Local energies of the XZ chain with off-diagonal exchange in a field

Each site n ∈ ℤ has a spin ½, with Pauli matrices Xₙ, Yₙ, Zₙ, and

H = Σₙ [−ZₙZₙ₊₁ + 0.25 (ZₙXₙ₊₁ + XₙZₙ₊₁) − 0.5 (XₙXₙ₊₁ + Xₙ)].

Bound the ground-state energy per site, e, by Barta's inequality with Jastrow functions.

Bounds are rounded outwards (lower ones down, upper ones and ⟨H⟩ up). Gaps come from the printed bounds.

No off-diagonal element in the z basis is positive. The ground state is then nonnegative, so for any ψ > 0, e is an average of the local energy Hψ/ψ per site over configurations, and at least its minimum.

For ψ = 1 the local energy is −1.5 on the repeated pattern ↑, −2.5 on ↓, 0 on ↑↓, −0.5 on ↑↑↓ and −1.25 on ↑↓↓↓, and a search of all patterns finds nothing lower than −2.5.

For ψ = Πₙ u^((1/2) Zₙ), lowering Zₙ multiplies ψ by u⁻¹; lowering Zₙ and lowering Zₙ₊₁, by u⁻²; lowering Zₙ and raising Zₙ₊₁, by 1.

pattern | local energy | at u = 5/7
↑ | −1 − 0.5u⁻² | −1.9800
↓ | −1 − u − 0.5u² | −1.9694
↑↓ | 0.5 − 0.5u⁻¹ | −0.2000
↑↑↓ | −(1/6)u⁻² − (1/3)u⁻¹ | −0.7933
↑↑↑↓ | −0.25 − 0.25(u⁻² + u⁻¹) | −1.0900

Each piece of the local energy depends on at most three consecutive spins, so a configuration is a path through overlapping words, and the lowest is a cycle. The table shows a few, including the lowest from a search of them all, the pattern ↑, so e ≥ −1.98. In units of 1/2450, the pieces that depend on a word's last spin and on none later add up to −4851 on ↑↑↑, −490 on ↑↑↓, 1225 on ↑↓↑, −3950 on ↑↓↓, −6566 on ↓↑↑, −2205 on ↓↑↓, 350 on ↓↓↑, −4825 on ↓↓↓. With V equal to 0 on ↑↑, 0 on ↑↓, −1715 on ↓↑, 0 on ↓↓, adding V(word without its first spin) − V(word without its last) brings each to −4851 or more.

For ψ = Πₙ u^((1/2) Zₙ) v^((1/2) ZₙZₙ₊₁), lowering Zₙ multiplies ψ by u⁻¹ v^(−Zₙ₋₁ − Zₙ₊₁); lowering Zₙ and lowering Zₙ₊₁, by u⁻² v^(−Zₙ₋₁ − Zₙ₊₂); lowering Zₙ and raising Zₙ₊₁, by v^(−Zₙ₋₁ + Zₙ₊₂).

pattern | local energy | at u = 5/7, v = 7/5
↑ | −1 − 0.5u⁻²v⁻² | −1.5000
↓ | −1 − uv⁻² − 0.5u²v⁻² | −1.4946
↑↓ | 1 − 0.5(u⁻¹v² + v²) | −1.3520
↑↑↓ | −(1/6)u⁻²v² − (1/3)u⁻¹ | −1.1069

With words of four spins, the search finds no cycle below the pattern ↑, so e ≥ −1.5.

A matrix-product state of bond dimension 8 gives e ≤ −1.40237. Each row below optimizes one factor for every product of z components of its type. The factors printed above were simplified, so a row of the same type can do better. A gap is the distance to −1.40237 as a fraction of |e| ≈ 1.40237.

products | factors | e ≥ | gap | some lowest patterns | ⟨H⟩ in ψ | time
one site | 1 | −1.974 | 41% | ↑, ↓ | −1.177 | 0.01 s
pairs, distance ≤ 1 | 2 | −1.472 | 5.0% | ↑, ↓, ↑↓ | −1.389 | 0.01 s
pairs, distance ≤ 2 | 3 | −1.438 | 2.5% | ↑, ↓, ↑↓↓ | −1.3961 | 0.03 s
pairs, distance ≤ 3 | 4 | −1.421 | 1.3% | ↑, ↓, ↑↑↓↓ | −1.3981 | 0.02 s
pairs, distance ≤ 4 | 5 | −1.418 | 1.1% | ↑, ↓, ↑↑↓↓↓ | −1.3985 | 0.03 s
pairs, distance ≤ 5 | 6 | −1.417 | 1.0% | ↑, ↓, ↑↑↓↓↓↓ | −1.3985 | 0.07 s
pairs, distance ≤ 6 | 7 | −1.417 | 1.0% | ↑, ↓, ↑↓↓ | not computed | 0.3 s
degree ≤ 4, distance ≤ 4 | 15 | −1.4046 | 0.16% | ↑, ↓, ↑↓↓ | −1.40226 | 0.1 s
degree ≤ 4, distance ≤ 5 | 26 | −1.40325 | 0.063% | ↑, ↓, ↑↓↓ | −1.40234 | 0.3 s

So local energies and that state give −1.40325 ≤ e ≤ −1.40237. The lower bound comes from the optimized factors of the row “degree ≤ 4, distance ≤ 5”, by a separate certificate that is not printed. For comparison, locally translation-invariant density matrices on six spins give e ≥ −1.40278 (0.1 s), a gap of 0.00041, which is 2.1 times narrower than the 0.00088 of local energies. Altogether, with those density matrices, −1.40278 ≤ e ≤ −1.40237.